Young-diagram inequalities for an SU(4) strip with three sites, one hexagon and one octagon per cell

For each n ∈ ℤ, the sites aₙ, bₙ and cₙ have four states (colours), P swaps two sites, and

H = Σₙ [P(aₙ, bₙ) + P(bₙ, aₙ₊₁) + 2 [P(aₙ, cₙ) + P(cₙ, aₙ₊₂)]].

Bound the ground-state energy per cell, e, in exact rationals.

Bounds are rounded outwards (lower ones down, upper ones up). The gap and percentages come from the printed bounds.

Averaged over n, let x = ⟨P(aₙ, bₙ) + P(bₙ, aₙ₊₁)⟩/2 and y = ⟨P(aₙ, cₙ) + P(cₙ, aₙ₊₂)⟩/2, so that e = 2x + 4y. A block here is two groups of sites, with one coupling inside each and one between them. The sum P(A) of all swaps in a group equals Σ(column − row) over the boxes of its Young diagram, which has at most four rows and is written by row lengths. The swaps across are P(A; B) = P(A ∪ B) − P(A) − P(B), and α⊗β → γ gives the diagrams of A, B and A ∪ B. A block's lowest level, averaged over its images under the lattice's symmetries, is a linear inequality on the means, and a linear program combines these.

Single bonds give x ≥ −1 and y ≥ −1, so e ≥ −2 − 4 = −6. Such blocks of three or four gain nothing in x and y alone.

Blocks of five sites:
- P(c₁, b₂, b₃, c₃; a₃) is least for [211]⊗[1] → [2111], at −5 + 2 = −3, so x + y ≥ −3/2 (the last optimum had −2).
Then e = 2(x + y) + 2y ≥ −3 − 2 = −5. An optimal point is x = −1/2, y = −1. Such blocks of six gain nothing in x and y alone.

Bring in the uncoupled p = ⟨P(aₙ, aₙ₊₂)⟩, which must cancel in the end:
- P(a₁, c₁, b₂, b₃, c₃; a₃) is least for [221]⊗[1] → [2211], at −5 + 2 = −3, tied with [311]⊗[1] → [3111], so 2x + 2y + p ≥ −3.
- 2P(a₁, a₃; c₁) − P(a₁, a₃) is least for [11]⊗[1] → [111], at 2(−3 + 1) − (−1) = −3, tied with [2]⊗[1] → [21], so 4y − p ≥ −3.
Then e = (x + y) + (1/2)(2x + 2y + p) + (1/2)(4y − p) ≥ −3/2 − 3/2 − 3/2 = −9/2 = −4.5. An optimal point is x = −3/4, y = −3/4, p = 0.

All two-group blocks of up to six among nine consecutive sites (ordered a₁, b₁, c₁, a₂, …), with 16 unknowns, stay at −9/2. The uncoupled p was picked with hindsight, by trying subsets of the means in this program's certificate.

From above, take products of antisymmetrized blocks. A swap is −1 inside one, and between blocks its mean is the chance of equal colours. Periods of 1, 2, 3 and 4 cells were searched.
- Single sites, repeated every cell: give colour 1 to a₁ and colour 2 to b₁, c₁. Then x = 0 and y = 0, so e ≤ 0.
- Pairs, repeated every four cells: antisymmetrize a₁c₁ in colours {1, 2}, a₂c₂ in colours {1, 3}, a₃c₃ in colours {3, 4} and a₄c₄ in colours {2, 4}; give colour 1 to b₃, colour 2 to b₂, colour 3 to b₄ and colour 4 to b₁. Then x = 0 and y = (−4×1 + 4×0)/8 = −1/2, so e ≤ −2.
- Up to four sites, repeated every four cells: antisymmetrize a₁c₁a₃c₃ in a singlet, b₁a₂b₂c₂ in a singlet and b₃a₄b₄c₄ in a singlet. Then x = (4×1/4 − 4×1)/8 = −3/8 and y = (−5×1 + 3×1/4)/8 = −17/32, so e ≤ −23/8 = −2.875.

Numerically, weighted clusters of 8 sites certify e ≥ −4.951 (0.6 s for the best cluster tried), and a matrix-product state of bond dimension 32 certifies e ≤ −3.445 (19 s). The gap between the rational bounds −9/2 and −23/8 is 1.63, about 33% of the best upper bound's depth below the infinite-temperature energy of 1.5.

The matrix-product state has x = −0.547, y = −0.588 and p = 0.150 (uncertified).

With coupling J on the y bonds, e = 2x + 2Jy. Leaving out the uncoupled pairs, the inequalities above give:

J | optimal x, y | e ≥
0 to 1 | −1, −1/2 | −2 − J
1 to 4 | −1/2, −1 | −1 − 2J